The first gap of a non-separable three-dimensional optical lattice, without searching the zone

An atom in the infinite continuum has H = −(∂x² + 1.5∂y² + 2∂z²) + V, of period 2π in each coordinate, with

V = −0.8 C₁ − 0.8 C₂ − C₃ + 0.3 C₄ + 0.4 C₅ − 0.3 C₆
C₁ = cos x
C₂ = cos y
C₃ = cos z
C₄ = cos 2x
C₅ = cos x cos z
C₆ = cos 2y cos z

All quantities are dimensionless, and Eₙ(k) is the nth Bloch level. Bound Δ = min E₂(k) − max E₁(k).

Bounds are rounded outwards (lower ones down, upper ones up). Percentages and bounds on Δ come from the printed numbers.

First compare with separable potentials. For factors in [−1, 1], a product falls short of 1 by at most the sum of their shortfalls, and is at most the mean of their squares. Both bounds are exact at the origin:

−1 + cos x + cos z ≤ C₅ ≤ 1/2 + (1/4) cos 2x + (1/4) cos 2z
−1 + cos 2y + cos z ≤ C₆ ≤ 1/2 + (1/4) cos 4y + (1/4) cos 2z
V ≥ V₋ = −0.55 − 0.4 cos x + 0.3 cos 2x − 0.8 cos y − 0.075 cos 4y − 0.6 cos z − 0.075 cos 2z
V ≤ V₊ = 0.5 − 0.8 cos x + 0.4 cos 2x − 0.8 cos y − 0.3 cos 2y − 1.3 cos z + 0.1 cos 2z

Their bands are sums of one-dimensional bands, whose edges are periodic or antiperiodic levels. Leaving out the constants:

axis | V₋: band 1 starts above | V₋: band 2 starts above | V₊: band 1 ends below
x | −0.073 | 0.382 | −0.170
y | −0.193 | 0.714 | −0.116
z | −0.090 | 0.781 | −0.226

So E₁ ≤ 0.5 − 0.17 − 0.116 − 0.226 = −0.012 and, exciting along x, E₂ ≥ −0.55 + 0.382 − 0.193 − 0.09 = −0.451. These bounds overlap, so they don't decide whether there is a gap.

Next put walls at x, y, z = ±π. Every Bloch state is allowed by free (Neumann) walls, and every state within hard (Dirichlet) walls obeys any Bloch condition. So at all k, E₂ is at least the second free level N₂, and E₁ at most the first hard level D₁. The box's states separate by parity. Term by term V ≥ −(0.8×1 + 0.8×1 + 1×1 + 0.3×1 + 0.4×1 + 0.3×1) = −3.6, and subdividing the cell proves V ≥ v = −2.47.

The factor cosⁿ(x/2) vanishes on the walls, and has ⟨−∂x²⟩ = n²/(8n − 4) and ⟨cos hx⟩ = n!²/[(n − h)!(n + h)!]. The product with n = 1, 2 and 1 has kinetic energy 1/4 + 1/2 + 1/2, and ⟨C₁⟩ = 1/2, ⟨C₂⟩ = 2/3, ⟨C₃⟩ = 1/2, ⟨C₄⟩ = 0, ⟨C₅⟩ = 1/4 and ⟨C₆⟩ = 1/12. So D₁ ≤ −0.108.

N₂ is the least of the second all-even free level and the other parities' lowest ones.

In large bases of sines and cosines, Ritz's method and a Schur complement, with V ≥ −2.47 on the omitted functions, give:

walls | first function | its energy | lowest level | second level
free | 1 | 0 | [−0.598, −0.597] | [0.795, 0.796]
free | sin(z/2) | 1 | [0.433, 0.434] | –
free | sin(y/2) | 0.775 | [0.332, 0.333] | –
free | sin(x/2) | 0.65 | [0.00592, 0.00593] | –
free | sin(y/2) sin(z/2) | 1.775 | [1.313, 1.314] | –
free | sin(x/2) sin(z/2) | 1.75 | [1.240, 1.241] | –
free | sin(x/2) sin(y/2) | 1.425 | [0.941, 0.942] | –
free | sin(x/2) sin(y/2) sin(z/2) | 2.525 | [2.123, 2.124] | –
hard | cos(x/2) cos(y/2) cos(z/2) | −0.075 | [−0.19445, −0.19444] | –

So N₂ ≥ 0.00592, from the sin(x/2) level, D₁ ≤ −0.19444, and Δ ≥ 0.20036. Conversely, E₂ ≤ 0.00593 at k = (1/2, 0, 0) and E₁ ≥ −0.19445 at (1/2, 1/2, 1/2), so Δ ≤ 0.20038. Reflected in the walls, a box's states are Bloch states, and here the walls lose nothing within the precision. Smaller bases, with at least one function for each level, fall short of that upper bound on Δ as follows.

kinetic energy up to | free functions | N₂ ≥ | D₁ ≤ | Δ ≥ | relative shortfall | time
1 | 9 | −1.31 | −0.07 | −1.24 | 719% | 36 ms
2.5 | 21 | −0.44 | −0.07 | −0.37 | 285% | 0.1 s
5 | 48 | −0.002 | −0.149 | 0.147 | 27% | 35 ms
10 | 115 | 0.0057 | −0.1915 | 0.1972 | 1.6% | 40 ms
20 | 287 | 0.00592 | −0.19442 | 0.20034 | 0.020% | 53 ms

Moving one pair of walls to 0 and 2π gives N₂ ≥ −0.523 and D₁ ≤ 0.272 for x; N₂ ≥ −0.482 and D₁ ≤ 0.638 for y; N₂ ≥ −0.395 and D₁ ≤ 0.601 for z. Each of these fails to separate the bands.